From density inequalities to an energy bound: At⁷⁺

The astatine ion At⁷⁺ has 78 electrons and a fixed nucleus, with H = Σᵢ(−½∇ᵢ² − 85/rᵢ) + W (continuum, nonrelativistic, atomic units), where W sums 1/rᵢⱼ over 3003 pairs. A state with density ρ has kinetic energy T ≥ K∫ρ^(5/3) with K = 2.235 (Lieb–Thirring, with Frank, Hundertmark, Jex and Nam's constant), and ⟨W⟩ ≥ D(ρ) − C∫ρ^(4/3) with C = 1.68 (Lieb–Oxford), where D is the Hartree energy. Use them to bound At⁷⁺'s lowest energy E.

Bounds are rounded outwards (lower ones down, upper ones up). Gaps and percentages come from the printed numbers.

The Hartree–Fock determinant [Xe] 4f¹⁴ 5d¹⁰ ¹S gives E ≤ −21256. It has T = 21257 against K∫ρ^(5/3) = 15801, and a repulsion 378 below its Hartree energy against the allowance C∫ρ^(4/3) = 828 (ρ spherically averaged). So Lieb–Thirring gives away 5456, or 26% of T, and Lieb–Oxford 450.

Without W, Lieb–Thirring gives E ≥ −1.471 × 85² × 78^(1/3) ≥ −45410, where the exact shells give −85²(2/2 + 8/8 + 18/18 + 32/32 + 18/50) ≥ −31501. To keep W, use D(ρ) ≥ ∫Vρ − D(σ), which drops D(ρ − σ) ≥ 0. Here σ is a sum of Gaussians of charges q and radii a, with the potential V = Σq erf(r/a)/r. Then E ≥ 78μ − D(σ) + ∫min[Kρ^(5/3) − Cρ^(4/3) − (85/r − V + μ)ρ], minimized over ρ at each point. With (q, a) = (1.9, 0.0098), (10.1, 0.047), (28.6, 0.15), (36.8, 0.47) and μ = −5.8, E ≥ −32448. That is still 947 below the bare shells.

Instead, apply Lieb–Thirring only to a share ε of T, just to tame the concave term, and keep the rest exact. As f(ρ) = εKρ^(5/3) − Cρ^(4/3) ≥ −C²ρ/(4εK), that costs about εT + 78C²/(4εK) = 21257ε + 24.6/ε, which suggests ε ≈ 0.034. The full bound is best at ε = 0.033, which leaves 78 electrons in h = −0.4835∇² − 85/r + V − C²/(0.132K), a shift of about 9.57. Then (q, a) = (1.2, 0.01), (5.4, 0.04), (15, 0.11), (32.7, 0.3), (23.8, 0.81) gives D(σ) ≤ 8273.38 (the unrounded sum of self-energies near 57.4, 291, 816, 1422, 279 and cross terms near 177, 184, 148, 39.8, 781, 658, 179, 1732, 493, 1017) and, per electron, the lower bounds 1s² −3217.73, 2s² −552.15, 2p⁶ −531.78, 3s² −141.36, 3p⁶ −131.81, 3d¹⁰ −114.11, 4s² −41.15, 4p⁶ −36.98, 4d¹⁰ −29.31, 4f¹⁴ −18.91, 5s² −17.09, 5p⁶ −15.65, 5d¹⁰ −13.29, so E ≥ −14068.12 − 8273.38 ≥ −22342.

A better line under f is a tangent to its convex envelope g, taken at the local value of σ: f(ρ) ≥ g(σ) + g′(σ)(ρ − σ). For ε = 0.049, g = f above ρ = (C/(2εK))³ = 451, where the determinant has about 21 electrons. Now h = −0.4755∇² − 85/r + V + g′(σ), with (q, a) = (0.17, 0.0053), (1.2, 0.012), (5.3, 0.042), (14.9, 0.11), (33.3, 0.3), (23.1, 0.81). The tables give its terms at a few radii (adding V's parts as rounded), and then its filled levels beside the unscreened ones.

r | σ | V | g′(σ)
0.01 | 82500 | 17 + 91 + 140 + 152 + 125 + 32 = 557 | 248
0.03 | 10000 | 6 + 40 + 121 + 149 + 125 + 32 = 473 | 36.5
0.1 | 1130 | 2 + 12 + 53 + 119 + 121 + 32 = 339 | −3.53
0.3 | 89.5 | 0.6 + 4.0 + 17.7 + 49.7 + 93.5 + 30.8 = 196.3 | −6.44
1 | 1.7 | 0.2 + 1.2 + 5.3 + 14.9 + 33.3 + 21.2 = 76.1 | −6.44
3 | under 0.001 | 0.06 + 0.40 + 1.77 + 4.97 + 11.10 + 7.70 = 26.00 | −6.44

subshell | electrons | −85²/(1.902n²) | determinant's orbital energy | level ≥
1s | 2 | −3799 | −3156 | −3090.80
2s | 2 | −950 | −545 | −536.64
2p | 6 | −950 | −525 | −519.35
3s | 2 | −422 | −137 | −137.00
3p | 6 | −422 | −127 | −128.52
3d | 10 | −422 | −110 | −112.39
4s | 2 | −237 | −35.5 | −37.88
4p | 6 | −237 | −31.1 | −33.99
4d | 10 | −237 | −23.2 | −26.64
4f | 14 | −237 | −12.2 | −16.43
5s | 2 | −152 | −9.39 | −14.08
5p | 6 | −152 | −7.77 | −12.70
5d | 10 | −152 | −4.98 | −10.38

With D(σ) ≤ 8305.83 (the unrounded sum of self-energies near 2.18, 47.9, 267, 805, 1475, 263 and cross terms near 17.5, 24.0, 26.0, 21.3, 5.47, 164, 182, 150, 38.6, 757, 657, 170, 1752, 475, 1005) and ∫[σg′(σ) − g(σ)] ≤ 300.01, E ≥ −13524.28 − 8305.83 − 300.01 ≥ −22131. Other shares, with σ refitted, give:

ε | constant shift: E ≥ | tangent: E ≥ | gain
0.01 | −23556 | −23553 | 3
0.02 | −22540 | −22495 | 45
0.1 | −23449 | −22319 | 1130
0.2 | −26226 | −22910 | 3316

Evaluating each step in the determinant splits the gap (uncertified):

step | constant, ε = 0.033 | tangent, ε = 0.049
Lieb–Oxford | 450 | 450
Lieb–Thirring on εT | 180 | 267
replacing f by a line | 440 | 146
D(ρ − σ) | 2 | 2
the rest (orbital relaxation, mesh and rounding) | 14 | 10

The pointwise, constant and tangent bounds miss the determinant by 53%, 5.1% and 4.1% of its energy. In the last, Lieb–Oxford causes 51% of the gap. The bound −22131 closes 91% of the bare shells' gap. Onsager's smearing, which needs no share of T, gives the best bound, E ≥ −21622. The pointwise, constant and tangent bounds took 0.4, 0.9 and 6 seconds, but the constant one started from the σ of Onsager's bound, which took 5.